Levels of the one-dimensional well sech(x) − 0.25 sech³(x), from integrals of the potential

On the whole line, H = −d²/dx² − g v(x), with v = sech(x) − 0.25 sech³(x). Write its levels as −κ², with κ₁ > κ₂ > …. Bound κ₁ for g = 0.1, 0.3, 0.8, 1.5, 2.5 and 8, using only integrals of v and its derivatives. Relative errors are in brackets.

Bounds are rounded outwards (lower ones down, upper ones up). Percentages come from the printed numbers.

The Faddeev–Zakharov trace identities say that Σκ = I₁ + m₀, Σκ³ = I₃ − 3m₂, Σκ⁵ = I₅ + 5m₄ and Σκ⁷ = I₇ − 7m₆. The I are the Korteweg–de Vries integrals below, and mₙ = −∫₀^∞ kⁿ ln|t(k)| dk/π, where t is the transmission amplitude. Since |t| ≤ 1, the mₙ are moments of a positive measure, and dropping them gives bounds that alternate in direction.

Here v′ = (3 sech²(x)/4 − 1) sech(x) tanh(x) and v″ = (−1 + 2 tanh²(x) + 3 sech²(x)/4 − 3 sech²(x) tanh²(x)) sech(x). Over the whole line, and enclosed in interval arithmetic,
∫v = 7π/8 ≈ 2.7488936
∫v² = 7/5 = 1.4
∫v³ = 2237π/8192 ≈ 0.8578788
∫v⁴ = 278/495 ≈ 0.5616162
∫v′² = 37/105 ≈ 0.35238095
∫vv′² = 793π/16384 ≈ 0.15205585
∫v″² = 1/3 ≈ 0.33333333

I₁ = (1/4)∫gv ≈ 0.6872234g
I₃ = (3/16)∫g²v² ≈ 0.2625000g²
I₅ = (5/32)∫(g³v³ − g²v′²/2) ≈ 0.1340436g³ − 0.02752976g²
I₇ = (35/256)∫(g⁴v⁴ − 2g³vv′² + g²v″²/5) ≈ 0.07678346g⁴ − 0.04157777g³ + 0.009114583g²

For g ≤ 0.8 there is exactly one level: I₁ > 0 requires one, a wall at x = 0 removes at most one, and a validated node count finds none on either side of it. So κ₁ lies above I₁ and I₅^(1/5) (if I₅ > 0), and below I₃^(1/3) and I₇^(1/7). Cauchy–Schwarz does better: m₂² ≤ m₀m₄ raises the lower bound, and m₄² ≤ m₂m₆ lowers the upper one. Errors are measured from the middle of the node count's interval.
- g = 0.1: the four integrals are about 0.0687223, 0.00262500, −0.000141254 and 0.0000572464. So κ₁ is above 0.068 (40%), and below 0.138 (21%) and 0.248 (118%). Cauchy–Schwarz leaves 0.084 (26%) to 0.130 (14%), and node counting gives 0.1139 < κ₁ < 0.1140.
- g = 0.3: the four integrals are about 0.206167, 0.0236250, 0.00114150 and 0.000319659. So κ₁ is above 0.206 (25%) and 0.257 (6.7%), and below 0.287 (4.2%) and 0.317 (15%). Cauchy–Schwarz leaves 0.2665 (3.2%) to 0.2804 (1.8%), and node counting gives 0.27542 < κ₁ < 0.27543.
- g = 0.8: the four integrals are about 0.549779, 0.168000, 0.0510113 and 0.0159960. So κ₁ is above 0.5497 (0.37%) and 0.55148 (0.046%), and below 0.551785 (0.0090%) and 0.5539 (0.39%). Cauchy–Schwarz leaves 0.55152 (0.039%) to 0.551752 (0.0030%), and node counting gives 0.5517355 < κ₁ < 0.5517356.

With any number of levels, κ₁³ ≤ I₃, κ₁⁷ ≤ I₇ and κ₁² ≥ I₅/I₃. If κ₁³ has to exceed I₃/2, then κ₁⁵ + (I₃ − κ₁³)^(5/3) ≥ I₅ is stronger.
- g = 1.5: the four integrals are about 1.03084, 0.590625, 0.390455 and 0.268899. So κ₁ is below 0.840 (1.4%) and 0.82893 (0.076%), and above 0.813 (1.8%) and 0.82771 (0.072%). As I₁ exceeds the best upper bound, there are at least two levels. Node counting gives 0.828304 < κ₁ < 0.828305, and numerically κ ≈ 0.8283 and 0.2694, whose cubes make up 99.5% of I₃.
- g = 2.5: the four integrals are about 1.71806, 1.64063, 1.92237 and 2.40667. So κ₁ is below 1.180 (4.2%) and 1.1337 (0.13%), and above 1.082 (4.4%) and 1.132122 (0.0078%). As I₁ exceeds the best upper bound, there are at least two levels. Node counting gives 1.132210 < κ₁ < 1.132211, and numerically κ ≈ 1.13221, 0.573877 and 0.0224431, whose cubes make up 99.99% of I₃.
- g = 8: the four integrals are about 5.49779, 16.8000, 66.8684 and 293.801. So κ₁ is below 2.57 (16%) and 2.253 (2.0%), and above 1.99 (9.9%). As I₁ exceeds twice the best upper bound, there are at least three levels. Node counting gives 2.2093 < κ₁ < 2.2094, and numerically κ ≈ 2.2093, 1.6625, 1.0822, 0.53531 and 0.016219, whose cubes make up all but at most 0.01% of I₃.